Temple and Lehmann bounds for a hypernuclear Woods–Saxon well in the s wave

In the continuum in three dimensions, H = −18∇² + V(r), in MeV and fm, with V(r) = −28/(1 + e^((r − 5)/0.625)). Bound the lowest level E with ℓ = 0, using N-term polynomials in r times r e^(−0.5r) or in r² times r e^(−0.09r²) as reduced radial functions. Errors are relative to the binding energy.

Bounds are rounded outwards (lower ones down, upper ones up), and Temple's parameter ρ is rounded down. Errors and the gap come from the printed numbers.

Temple's bound, E ≥ ⟨H⟩ − σ²/(ρ − ⟨H⟩) with σ² = ⟨H²⟩ − ⟨H⟩², follows from (H − E)(H − ρ) ≥ 0. It needs a ρ above ⟨H⟩ and no higher than the rest of this sector's spectrum. Interval arithmetic shows V ≥ −0.01 − 37.74097152 sech²(0.18r). That Pöschl–Teller potential, a constant plus 18[α²s(s − 1)/sinh²(αr) − α²b(b + 1) sech²(αr)] with α = 0.18, s = 1 and b = 7.56, adds 18[−α²(b − s − 2n)²] to that constant for n nodes. It therefore has its second level at −0.01 + 18[−(0.18·4.56)²] ≈ −12.137, so take ρ = −12.2. For reference, node counting gives −21.1498420 < E < −21.1498418. The tables give the N-term Ritz upper bound, that state's variance and Temple bound, and Lehmann's lower bound. Brackets give errors from the middle of the node count's interval.

For u = r e^(−0.5r), Hu/u = 18/r − 4.5 − 28/(1 + e^(1.6r − 8)). ⟨1/r⟩ = 1/2 = 0.5 and ⟨1/(1 + e^(1.6r − 8))⟩ ≈ 0.843710, so ⟨H⟩ ≈ −19.1239. The square is 324/r² − 162/r + 20.25 − 1008/(r(1 + e^(1.6r − 8))) + 252/(1 + e^(1.6r − 8)) + 784/(1 + e^(1.6r − 8))², so ⟨H²⟩ ≈ 162.00 − 81.00 + 20.25 − 473.31 + 212.61 + 614.72 ≈ 455.27 and σ² ≈ 89.55. Temple subtracts 89.55/6.924 ≈ 12.93.
With u normalized and ru added, the matrices of 1, H and H² are S ≈ [[1, 3], [3, 12]], H ≈ [[−19.1239, −54.6697], [−54.6697, −164.44]] and G ≈ [[455.271, 1080.87], [1080.87, 3484.79]]. From the unrounded entries, Ritz's equation is λ² + 21.9694λ + 51.9846 ≈ 0. Lehmann's bound, the best Temple bound in the span, is the root below ρ of det(G − ρH − λ(H − ρS)), here λ² + 3.55163λ − 778.170 ≈ 0.
N | Ritz | its σ² | its Temple bound | Lehmann
1 | −19.1 (9.7%) | 89.5 | −32.1 (52%) | −32.1 (52%)
2 | −19.27 (8.9%) | 114 | −35.4 (67%) | −29.8 (41%)
3 | −20.38 (3.6%) | 21.6 | −23.1 (9.2%) | −22.9 (8.3%)
4 | −20.91 (1.1%) | 24.4 | −23.8 (13%) | −22.14 (4.7%)
6 | −20.996 (0.73%) | 10.6 | −22.3 (5.4%) | −21.62 (2.2%)
8 | −21.113 (0.17%) | 8.87 | −22.11 (4.5%) | −21.40 (1.2%)
At N = 8 (1.5 s), the Ritz state's innermost 1% of probability carries 75% of σ², and its outermost 1% carries 5%.

For u = r e^(−0.09r²), Hu/u = 9.72 − 0.5832r² − 28/(1 + e^(1.6r − 8)). ⟨r²⟩ = 25/3 ≈ 8.33333 and ⟨1/(1 + e^(1.6r − 8))⟩ ≈ 0.925836, so ⟨H⟩ ≈ −21.0634. The square is 94.4784 − 11.337408r² + 0.34012224r⁴ − 544.32/(1 + e^(1.6r − 8)) + 32.6592r²/(1 + e^(1.6r − 8)) + 784/(1 + e^(1.6r − 8))², so ⟨H²⟩ ≈ 94.4784 − 94.4784 + 39.3660 − 503.9511 + 223.6638 + 687.0516 ≈ 446.130 and σ² ≈ 2.463. Temple subtracts 2.463/8.863 ≈ 0.2779.
Adding r²u gives S ≈ [[1, 8.33333], [8.33333, 115.741]], H ≈ [[−21.0634, −178.256], [−178.256, −1812.99]] and G ≈ [[446.13, 3806.88], [3806.88, 34724.5]]. From the unrounded entries, Ritz's equation is λ² + 27.64711λ + 138.5144 ≈ 0. Lehmann's is λ² + 27.00426λ + 120.8571 ≈ 0.
N | Ritz | its σ² | its Temple bound | Lehmann
1 | −21.063 (0.41%) | 2.46 | −21.35 (0.95%) | −21.35 (0.95%)
2 | −21.074 (0.36%) | 2.42 | −21.35 (0.95%) | −21.35 (0.95%)
3 | −21.130 (0.094%) | 0.834 | −21.224 (0.35%) | −21.223 (0.35%)
4 | −21.1476 (0.011%) | 0.164 | −21.166 (0.076%) | −21.166 (0.076%)
6 | −21.14873 (0.0053%) | 0.0884 | −21.1587 (0.042%) | −21.1581 (0.039%)
8 | −21.149756 (0.00041%) | 0.0113 | −21.1511 (0.0059%) | −21.1511 (0.0059%)
At N = 8 (1.7 s), the Ritz state's innermost 1% of probability carries 5% of σ², and its outermost 1% carries 28%. The node count's ρ = −6.8 would take Lehmann's bound to −21.15048 (0.0030%).

With ρ = −12.2, the tables give at best −21.1511 ≤ E ≤ −21.149756, a gap of 0.0064%.